Two-mode Dicke model of 4 + 50 qubits

Qubits with Pauli matrices X, Y, Z form groups of N = 4 and 50, and Σₛ sums over group s. They couple to two untruncated modes through q = a + a†, q′ = b + b† and yₛ = ΣₛXᵢ/√Nₛ. In units of a's quantum,
H = a†a + b†b + Σ₁Zᵢ + 2Σ₂Zᵢ + 0.4qy₁ + 0.5qy₂ + 0.3q′y₂.
Enclose the ground energy E over all spin sectors, and ⟨q²⟩.

Bounds and percentage ranges are rounded outwards (lower ends down, upper ends up), and product states' energies are rounded up. Gaps and percentage errors come from the printed numbers.

With |A|² = A†A, a†a = |a − a†|²/4 + q²/4 − 1/2, so the commuting coordinates x = (q, q′, y₁, y₂) have the potential xᵀKx/4, with K = [1, 0, 0.8, 1; 0, 1, 0, 0.6; 0.8, 0, 0, 0; 1, 0.6, 0, 0]. The qubits' splittings are Δ = 2, 4. If each group were an oscillator (Holstein–Primakoff), the squared frequencies would be the eigenvalues of diag(1, 1, 2, 4)(K + diag(0, 0, 2, 4)), so z⁴ − 22z³ + 98.28z² − 99.04z + 23.6032 = 0 and z ≈ 0.351, 0.945, 4.35, 16.4. The unrounded roots estimate E as (Σ√z − 8)/2 − 104 ≈ −104.1529395. A product state with ⟨X⟩ = 0, 0, and each mode in its best Gaussian state, gives E ≤ −104.0000. Ritz's method on 18480 permutation-symmetric states about it gives E ≤ −104.1503, a gain of C ≈ 0.150.

From below, subtract |A|²/4 for one operator A on each mode and each qubit, as if the ground state were a Gaussian in x.
For a: A = (a − a†) + 0.806q − 0.062q′ + 0.295y₁ + 0.212y₂. Its commutator leaves (0.806 − 1)/2 = −0.097.
For b: A = (b − b†) − 0.062q + 0.966q′ + 0.008y₁ + 0.124y₂. Its commutator leaves (0.966 − 1)/2 = −0.017.
For a qubit of group 1: A = −icY + 1.434(X − y₁/√4) + (0.408q + 0.011q′ + 1.402y₁ − 0.015y₂)/√4. Its own X has the weight 1.434 + (1.402 − 1.434)/4 = 1.426, so c = 2/1.426 ≈ 1.40252 makes the commutator supply Z. In the sum over the group, Σ(X − y/√N)² = N − y² and its cross terms cancel, so the group costs 4(c² + 1.434²)/4 ≤ 4.0235.
For a qubit of group 2: A = −icY + 2.002(X − y₂/√50) + (0.424q + 0.248q′ − 0.022y₁ + 1.986y₂)/√50. Its own X has the weight 2.002 + (1.986 − 2.002)/50 = 2.00168, so c = 4/2.00168 ≈ 1.998321, and the cost is 50(c² + 2.002²)/4 ≤ 100.0162.
Let W's rows be the linear forms in x that end each A. What is left of K is
K + diag(0, 0, 1.434², 2.002²) − WᵀW = [0.00028, 0.000224, 0.000038, 0.000872; 0.000224, 0.001375, 0.000596, 0.000997; 0.000038, 0.000596, 0.003179, 0.00119; 0.000872, 0.000997, 0.00119, 0.003263].
That is positive semidefinite, with the nonzero pivots 2.8e-4, 0.0012, 0.0029, 1.7e-4, so E ≥ −0.097 − 0.017 − 4.0235 − 100.0162 = −104.1537.

With more digits, and with parts of W left out:
restriction | lower bound | gap/C | time
no x in the modes' A (adiabatic) | −105.001 | 5.7 | 10 ms
W diagonal | −105.782 | 11 | 10 ms
no q or q′ in the qubits' A | −104.591 | 2.9 | 10 ms
no y in the modes' A | −104.199 | 0.32 | 20 ms
no restriction | −104.1515 | 0.0080 | 20 ms
The oscillator estimate is too low by 0.95% to 1.8% of C.

Re-optimized squares give H + 0.01q² ≥ −104.1368 and H − 0.01q² ≥ −104.1669. Subtracting E ≤ −104.1503 and dividing shows 1.35 ≤ ⟨q²⟩ ≤ 1.66 in the ground state, where a's vacuum has 1.

With one thing changed, and C taken afresh in each row:
change | product state's ⟨X⟩ | its energy | oscillator estimate | E | gap/C
mode–qubit couplings × 0.25 | 0, 0 | −104.0000000 | −104.0076653 | [−104.0076681, −104.0076616] | 8.5e-4
× 0.5 | 0, 0 | −104.000000 | −104.031731 | [−104.031692, −104.031663] | 9.2e-4
× 0.75 | 0, 0 | −104.00000 | −104.07624 | [−104.07598, −104.07578] | 0.0026
× 1.5 | 0.871, 0.361 | −105.300 | unstable | [−105.694, −105.493] | 1.0
× 2 | 0.985, 0.793 | −124.532 | unstable | [−124.870, −124.608] | 3.4
each N × 4 | 0, 0 | −416.00000 | −416.15294 | [−416.15258, −416.15224] | 0.0022
each N × 20 | 0, 0 | −2080.00000 | −2080.15294 | [−2080.15296, −2080.15279] | 0.0011